Three-index conditions on a few orbitals: diphosphane (H₂PPH₂), (10e, 10o)

The model geometry is C2h, with these bond lengths in Å: P1–P2 2.25; P1–H1, P1–H2, P2–H3, P2–H4 1.43. Angle: H1–P1–P2 93°. Dihedrals: H2–P1–P2–H3 −88°, H1–P1–P2–H3 180°. H is the Coulomb Hamiltonian of 10 electrons in the 10 natural orbitals of a ¹Ag CASSCF/def2-SVP solution, with 12 inner orbitals (5 ag, 1 bg, 1 au, 5 bu) kept full. This finite model is defined by its integrals in double precision, and its lower bounds say nothing about the continuum.

Orbitals (C2h labels; main atomic weights):
1 (bu): mixed; P 3p 47%, H 1s 42%
2 (ag): σ(P–P, P–H); P 3p 63%, H 1s 29%
3 (au): mixed; P 3p 51%, H 1s 47%
4 (bg): σ(P–H); H 1s 59%, P 3p 40%
5 (ag): σ(P1–P2); P 3p 78%, H 1s 19%
6 (au): mixed; H 1s 53%, P 3p 45%
7 (bu): σ*(P1–P2); P 3p 81%, P 3s 13%
8 (bu): σ*(P–H); H 1s 54%, P 3p 31%
9 (ag): σ*(P–H); H 1s 46%, P 3p 37%
10 (bg): mixed; P 3p 55%, H 1s 40%

The determinant Φ with occupations |2222200000⟩ lies at −683.5754 hartree. E is H's lowest singlet eigenvalue, in millihartree (mEh) from there, and −E will be called the correlation energy. On which orbitals must T1 and T2′ be imposed to mend the DQG lower bound?

Energy bounds are rounded outwards (lower ones down, upper ones up). The gaps and percentages that follow come from the printed numbers.

⟨H⟩ is linear in the one- and two-electron density matrices (the moments), so its minimum under conditions that every state obeys is a lower bound, here certified in interval arithmetic. The minimizing moments are called the optimum. With annihilators a, occupations n = a†a and their total N, ⟨B†B⟩ ≥ 0 for any linear combination B of monomials aa (D), a†a† (Q) or a†a (G). For aaa (T1) or a†aa (T2), the three-electron terms cancel in ⟨B†B + BB†⟩ ≥ 0. T2′ is ⟨B†B + CC†⟩ ≥ 0, where C is of type a†aa and B adds single annihilators to it. The moments are spin-invariant, and obey the sum rules ⟨X(N − 10)⟩ = ⟨XS_z⟩ = 0 for X = 1 or a†a.

Full CI (4,936 ¹Ag functions) gives a state Ψ with the leading weights |2222200000⟩ 0.941, |2222002000⟩ 0.0061, |2211210001⟩ 0.0046, |2122102000⟩ 0.0036, |2211200110⟩ 0.0023, |1221210010⟩ 0.0023 and occupations 1.981, 1.980, 1.976, 1.972, 1.971, 0.026, 0.026, 0.024, 0.022, 0.022. Ψ proves E ≤ −77.6565 and is numerically exact, so a lower bound's gap to that is its own slack. DQG gives E ≥ −85.66 in 0.7 s, a gap of 8.0035 mEh, or 10% of the correlation energy.

Restricted to k orbitals, T1 and T2′ are matrices with one row for each operator, or k(2k² − k + 1) spin-adapted rows. The DQG optimum, with (uncertified) occupations 1.977, 1.976, 1.974, 1.971, 1.968, 0.030, 0.031, 0.025, 0.023, 0.025, violates them by over 10⁻⁵ on 1 of the 45 pairs, 18 of the 120 triples and 95 of the 210 quadruples of orbitals. An eigenvalue is the least value of a condition's mean square over B with coefficients of norm 1. Each line below adds the conditions on one of the most violated sets to DQG, or on all sets of a size at once, as separate matrices.
orbitals | rows | lowest eigenvalue | E ≥ | DQG gap closed
{3,7} | 14 | −0.00085 | −85.66 | 0%
{2,5,9} | 48 | −0.0013 | −85.66 | 0%
{1,3,7} | 48 | −0.0012 | −85.66 | 0%
{3,6,7} | 48 | −0.0012 | −85.66 | 0%
{2,5,7,8} | 116 | −0.0039 | −84.93 | 9.1%
{4,5,6,7} | 116 | −0.0032 | −85.62 | 0.5%
{1,5,7,8} | 116 | −0.0025 | −85.64 | 0.2%
{2,4,5,10} | 116 | −0.0021 | −85.65 | 0.1%
all pairs | 630 | – | −85.66 | 0%
all triples | 5760 | – | −85.61 | 0.6%

Now grow the best of those quadruples, 2 [σ(P–P, P–H)], 5 [σ(P1–P2)], 7 [σ*(P1–P2)] and 8 [σ*(P–H)], by adding each time the orbital that exposes the lowest eigenvalue. The DQG optimum violates T1 on the set. Take B₁ = a₇↓a₇↑a₅↑, B₂ = a₈↓a₇↑a₂↑ and B₃ = a₈↓a₇↑a₅↑ (braces are anticommutators).
rounded mean of | Ψ | DQG
{B₁†, B₁} = n₅↑n₇↑n₇↓ + (1−n₅↑)(1−n₇↑)(1−n₇↓) = 1 − n₅↑ − n₇↑ − n₇↓ + n₅↑n₇↑ + n₅↑n₇↓ + n₇↑n₇↓ | 0.0077 | 0.0071
{B₂†, B₂} = n₂↑n₇↑n₈↓ + (1−n₂↑)(1−n₇↑)(1−n₈↓) | 0.0050 | 0.0049
{B₃†, B₃} = n₅↑n₇↑n₈↓ + (1−n₅↑)(1−n₇↑)(1−n₈↓) | 0.0039 | 0.0019
{B₁†, B₂} = [n₇↑ + (1−n₇↑)]a†₅↑a†₇↓a₈↓a₂↑ = a†₅↑a†₇↓a₈↓a₂↑ | 0.0011 | 0.0015
{B₁†, B₃} = [n₅↑n₇↑ − (1−n₅↑)(1−n₇↑)]a†₇↓a₈↓ = −(1 − n₅↑ − n₇↑)a†₇↓a₈↓ | 0.0011 | 0.0024
{B₂†, B₃} = [n₇↑n₈↓ − (1−n₇↑)(1−n₈↓)]a†₂↑a₅↑ = −(1 − n₇↑ − n₈↓)a†₂↑a₅↑ | −0.0036 | −0.0028
For B = B₁ − B₂ − 2B₃, the last column gives ⟨B†B + BB†⟩ = 0.0071 + 0.0049 + 4×0.0019 − 2×0.0015 − 4×0.0024 − 4×0.0028 = −0.0042, against 0.0073 in Ψ.
The DQG optimum violates T2′ on the set. Take B₁ = a†₈↓a₇↑a₂↑, B₂ = a†₇↓a₇↑a₂↑ and B₃ = a†₇↓a₇↑a₅↑.
rounded mean of | Ψ | DQG
{B₁†, B₁} = n₂↑n₇↑(1−n₈↓) + (1−n₂↑)(1−n₇↑)n₈↓ = n₈↓ + n₂↑n₇↑ − n₂↑n₈↓ − n₇↑n₈↓ | 0.0113 | 0.0117
{B₂†, B₂} = n₂↑n₇↑(1−n₇↓) + (1−n₂↑)(1−n₇↑)n₇↓ | 0.0017 | 0.0016
{B₃†, B₃} = n₅↑n₇↑(1−n₇↓) + (1−n₅↑)(1−n₇↑)n₇↓ | 0.0014 | 0.0006
{B₁†, B₂} = −[n₂↑n₇↑ − (1−n₂↑)(1−n₇↑)]a†₇↓a₈↓ = (1 − n₂↑ − n₇↑)a†₇↓a₈↓ | 0.0017 | 0.0025
{B₁†, B₃} = −[n₇↑ + (1−n₇↑)]a†₂↑a†₇↓a₈↓a₅↑ = −a†₂↑a†₇↓a₈↓a₅↑ | 0.0011 | 0.0031
{B₂†, B₃} = [n₇↑(1−n₇↓) − (1−n₇↑)n₇↓]a†₂↑a₅↑ = (n₇↑ − n₇↓)a†₂↑a₅↑ | −0.0004 | −0.0006
For B = B₁ − B₂ − 2B₃, the last column gives ⟨B†B + BB†⟩ = 0.0117 + 0.0016 + 4×0.0006 − 2×0.0025 − 4×0.0031 − 4×0.0006 = −0.0041, against 0.0092 in Ψ. With 116 rows on {2,5,7,8} (0.9 s), E ≥ −84.93: 9.1% of the DQG gap is closed.

Adding orbital 1, 3, 4, 6, 9 or 10 would expose an eigenvalue of −0.0020, −0.0022, −0.0021, −0.0025, −0.0022 or −0.0018, so 6 [mixed] is next. The previous optimum violates T1 on the enlarged set. Take B₁ = a₇↑a₆↓a₂↑ and B₂ = a₇↑a₆↓a₅↑.
rounded mean of | Ψ | optimum
{B₁†, B₁} = n₂↑n₆↓n₇↑ + (1−n₂↑)(1−n₆↓)(1−n₇↑) = 1 − n₂↑ − n₆↓ − n₇↑ + n₂↑n₆↓ + n₂↑n₇↑ + n₆↓n₇↑ | 0.00543 | 0.00483
{B₂†, B₂} = n₅↑n₆↓n₇↑ + (1−n₅↑)(1−n₆↓)(1−n₇↑) | 0.00423 | 0.00210
{B₁†, B₂} = [n₆↓n₇↑ − (1−n₆↓)(1−n₇↑)]a†₂↑a₅↑ = −(1 − n₆↓ − n₇↑)a†₂↑a₅↑ | −0.00402 | −0.00386
In the last column the cross term's size exceeds the Cauchy–Schwarz limit √(0.00483×0.00210) = 0.00318. For B = B₁ + B₂, ⟨B†B + BB†⟩ = 0.00483 + 0.00210 − 2×0.00386 = −0.00079, against 0.00162 in Ψ.
The previous optimum violates T2′ on the enlarged set. Take B₁ = a†₆↓a₇↑a₆↑, B₂ = a†₇↓a₈↑a₇↑ and B₃ = a†₆↓a₈↑a₆↑.
rounded mean of | Ψ | optimum
{B₁†, B₁} = n₆↑(1−n₆↓)n₇↑ + (1−n₆↑)n₆↓(1−n₇↑) = n₆↓ − n₆↑n₆↓ + n₆↑n₇↑ − n₆↓n₇↑ | 0.00860 | 0.00407
{B₂†, B₂} = n₇↑(1−n₇↓)n₈↑ + (1−n₇↑)n₇↓(1−n₈↑) | 0.00153 | 0.00169
{B₃†, B₃} = n₆↑(1−n₆↓)n₈↑ + (1−n₆↑)n₆↓(1−n₈↑) | 0.00591 | 0.00083
{B₁†, B₂} = −[n₇↑ + (1−n₇↑)]a†₆↑a†₇↓a₈↑a₆↓ = −a†₆↑a†₇↓a₈↑a₆↓ | 0.00024 | 0.00139
{B₁†, B₃} = [n₆↑(1−n₆↓) − (1−n₆↑)n₆↓]a†₇↑a₈↑ = (n₆↑ − n₆↓)a†₇↑a₈↑ | −0.00024 | −0.00139
{B₂†, B₃} = [n₈↑ + (1−n₈↑)]a†₆↓a†₇↑a₇↓a₆↑ = a†₆↓a†₇↑a₇↓a₆↑ | −0.00029 | 0.00086
For B = B₁ − B₂ + 2B₃, the last column gives ⟨B†B + BB†⟩ = 0.00407 + 0.00169 + 4×0.00083 − 2×0.00139 − 4×0.00139 − 4×0.00086 = −0.00270, against 0.03349 in Ψ. With 230 rows on {2,5,6,7,8} (1.0 s), E ≥ −84.72: 12% of the DQG gap is closed.

Adding orbital 1, 3, 4, 9 or 10 would expose an eigenvalue of −0.0020, −0.0031, −0.0057, −0.0021 or −0.0013, so 4 [σ(P–H)] is next. The previous optimum violates T1 on the enlarged set. Take B₁ = a₇↓a₇↑a₄↑, B₂ = a₇↑a₆↓a₂↑ and B₃ = a₇↑a₆↓a₅↑.
rounded mean of | Ψ | optimum
{B₁†, B₁} = n₄↑n₇↑n₇↓ + (1−n₄↑)(1−n₇↑)(1−n₇↓) = 1 − n₄↑ − n₇↑ − n₇↓ + n₄↑n₇↑ + n₄↑n₇↓ + n₇↑n₇↓ | 0.0243 | 0.0254
{B₂†, B₂} = n₂↑n₆↓n₇↑ + (1−n₂↑)(1−n₆↓)(1−n₇↑) | 0.0054 | 0.0056
{B₃†, B₃} = n₅↑n₆↓n₇↑ + (1−n₅↑)(1−n₆↓)(1−n₇↑) | 0.0042 | 0.0031
{B₁†, B₂} = −[n₇↑ + (1−n₇↑)]a†₄↑a†₇↓a₆↓a₂↑ = −a†₄↑a†₇↓a₆↓a₂↑ | −0.0016 | −0.0025
{B₁†, B₃} = −[n₇↑ + (1−n₇↑)]a†₄↑a†₇↓a₆↓a₅↑ = −a†₄↑a†₇↓a₆↓a₅↑ | −0.0020 | −0.0041
{B₂†, B₃} = [n₆↓n₇↑ − (1−n₆↓)(1−n₇↑)]a†₂↑a₅↑ = −(1 − n₆↓ − n₇↑)a†₂↑a₅↑ | −0.0040 | −0.0041
For B = B₁ + 2B₂ + 3B₃, the last column gives ⟨B†B + BB†⟩ = 0.0254 + 4×0.0056 + 9×0.0031 − 4×0.0025 − 6×0.0041 − 12×0.0041 = −0.0081, against 0.0173 in Ψ.
The previous optimum violates T2′ on the enlarged set. Take B₁ = a†₄↓a₇↑a₂↑ and B₂ = a†₄↓a₇↑a₅↑.
rounded mean of | Ψ | optimum
{B₁†, B₁} = n₂↑(1−n₄↓)n₇↑ + (1−n₂↑)n₄↓(1−n₇↑) = n₄↓ − n₂↑n₄↓ + n₂↑n₇↑ − n₄↓n₇↑ | 0.0050 | 0.0035
{B₂†, B₂} = (1−n₄↓)n₅↑n₇↑ + n₄↓(1−n₅↑)(1−n₇↑) | 0.0039 | 0.0010
{B₁†, B₂} = [(1−n₄↓)n₇↑ − n₄↓(1−n₇↑)]a†₂↑a₅↑ = −(n₄↓ − n₇↑)a†₂↑a₅↑ | −0.0038 | −0.0032
In the last column the cross term's size exceeds the Cauchy–Schwarz limit √(0.0035×0.0010) = 0.0019. For B = B₁ + B₂, ⟨B†B + BB†⟩ = 0.0035 + 0.0010 − 2×0.0032 = −0.0019, against 0.0013 in Ψ. With 402 rows on {2,4,5,6,7,8} (1.3 s), E ≥ −84.13: 19% of the DQG gap is closed.

Adding orbital 1, 3, 9 or 10 would expose an eigenvalue of −0.0028, −0.0022, −0.0020 or −0.0019, so 1 [mixed] is next. With 644 rows on {1,2,4,5,6,7,8} (2.1 s), E ≥ −83.93: 22% of the DQG gap is closed.

Adding orbital 3, 9 or 10 would expose an eigenvalue of −0.0034, −0.0038 or −0.0031, so 9 [σ*(P–H)] is next. With 968 rows on {1,2,4,5,6,7,8,9} (4.8 s), E ≥ −83.31: 29% of the DQG gap is closed.

Adding orbital 3 or 10 would expose an eigenvalue of −0.0042 or −0.0041, so 3 [mixed] is next. With 1,386 rows on {1,2,3,4,5,6,7,8,9} (8.8 s), E ≥ −81.29: 55% of the DQG gap is closed.

Orbital 10 [mixed] comes last. With 1,910 rows on {1,2,3,4,5,6,7,8,9,10} (18 s), E ≥ −77.7325: 99.1% of the DQG gap is closed, and 0.0760 mEh (0.098% of the correlation energy) is left.

So 9 of the 10 orbitals, with 73% of the rows, bring 55% of what all 10 gain.